The shared deuteron in the enethiol of dithiomalonaldehyde

In the enethiol of dithiomalonaldehyde (SMILES S=C/C=C\S), let x be the part of the nuclei's displacement that changes sign when the deuteron moves from one S to the other, and y the accompanying part that does not, in mass-weighted units of 0.540 and 0.777 √u Å. In cm⁻¹, on the whole plane,

H = −57.9 ∂²/∂x² − 28 ∂²/∂y² + V(x) + 1650(y − x²)², V = −1267.7x² + 584.5x⁴.

The surface was fitted to MP2/def2-TZVP energies near the valley, for |x| ≤ 1.25 (rms error 70 cm⁻¹); the rounded numbers define H. With other modes frozen and an approximate barrier, its splittings can be far from the molecule's. Bound the lowest levels that are even and odd in x, E₀ and E₁, and δ = E₁ − E₀. All claims are about this model, not about experiment.

Bounds, including intermediate ones, derived ones and any figure marked "at least", are rounded outwards (lower ones down, upper ones up). Percentages and values of δ come from the printed numbers.

The valley y = x² has minima of −687.4 at x = ±1.041. At each x, the motion in y is an oscillator with ground energy √(28·1650) ≥ 214.941. Replacing it by that number lowers H (Brattsev and Epstein's form of the Born–Oppenheimer bound). The remaining −57.9 d²/dx² + V has certified levels above −351.527 and −322.731, so E₀ and E₁ are at least −136.586 and −107.790.

The same oscillator state, f(x)exp(−a(y − x²)²/2) with a = √(1650/28), gives Born and Huang's upper bounds. Its dependence on x adds 2·57.9·ax² ≤ 889x² to V, and the levels are at most 273.436 and 516.167. Holding the Gaussian at y = 0.37 instead turns V into 225.885 − 2488.7x² + 2234.5x⁴, and gives 166.890 and 277.804.

For a convergent lower bound, set aside 0.2 of the spring as a fixed oscillator:

1650(y − x²)² = 330(y − 0.37)² + 1320S² − (330/0.8)(x² − 0.37)², S = y − 0.37 − (x² − 0.37)/0.8.

V plus the negative term is about −8484.471 + 1445.55x² + 172(x² − 7)². So H is two oscillators, with quanta 578.61 and 192.25, plus squares. Bazley and Fox's S² ≥ SPS, with P the projector on products of N states in x, of one parity, and L in y, and the like for the other square, leaves a finite matrix. The upper ends are Ritz values in (N + 1) × (L + 1) states. Past 8 × 6, each row is the tightest on E₀ of three sizes tried.

N × L | E₀ | E₁ | δ | time
3 × 2 | [−4257, 99] | [−3684, 150] | [−3783, 4407] | 20 ms
4 × 3 | [−2922, 82] | [−2356, 132] | [−2438, 3054] | 30 ms
6 × 4 | [−526, 78] | [−231, 125] | [−309, 651] | 30 ms
8 × 6 | [76.06, 76.69] | [122.49, 123.35] | [45.8, 47.3] | 40 ms
11 × 8 | [76.553, 76.595] | [123.222, 123.255] | [46.627, 46.702] | 70 ms
15 × 11 | [76.58510, 76.58598] | [123.24896, 123.24944] | [46.6629, 46.6644] | 200 ms

This passes the adiabatic lower bound at 8 × 6. Relative to the zero-point energy 764, that bound is off by 28%, Born and Huang's by 26% and the fixed Gaussian's by 12%. For this model of the enethiol of dithiomalonaldehyde with a deuteron, the best bounds above give 46.6629 ≤ δ ≤ 46.6644. Differences of one-sided bounds are not bounds: the valley alone gives δ ≈ 28.796 (too low), Born and Huang's state gives δ ≈ 242.731 (too high) and the fixed Gaussian gives δ ≈ 110.914 (too high). E₀ lies below the saddle's energy plus the zero-point energy in y, by at least 130.

Gaps and ratios use the printed bounds unless stated. Intermediate decimals and uncertified values are each rounded from full precision.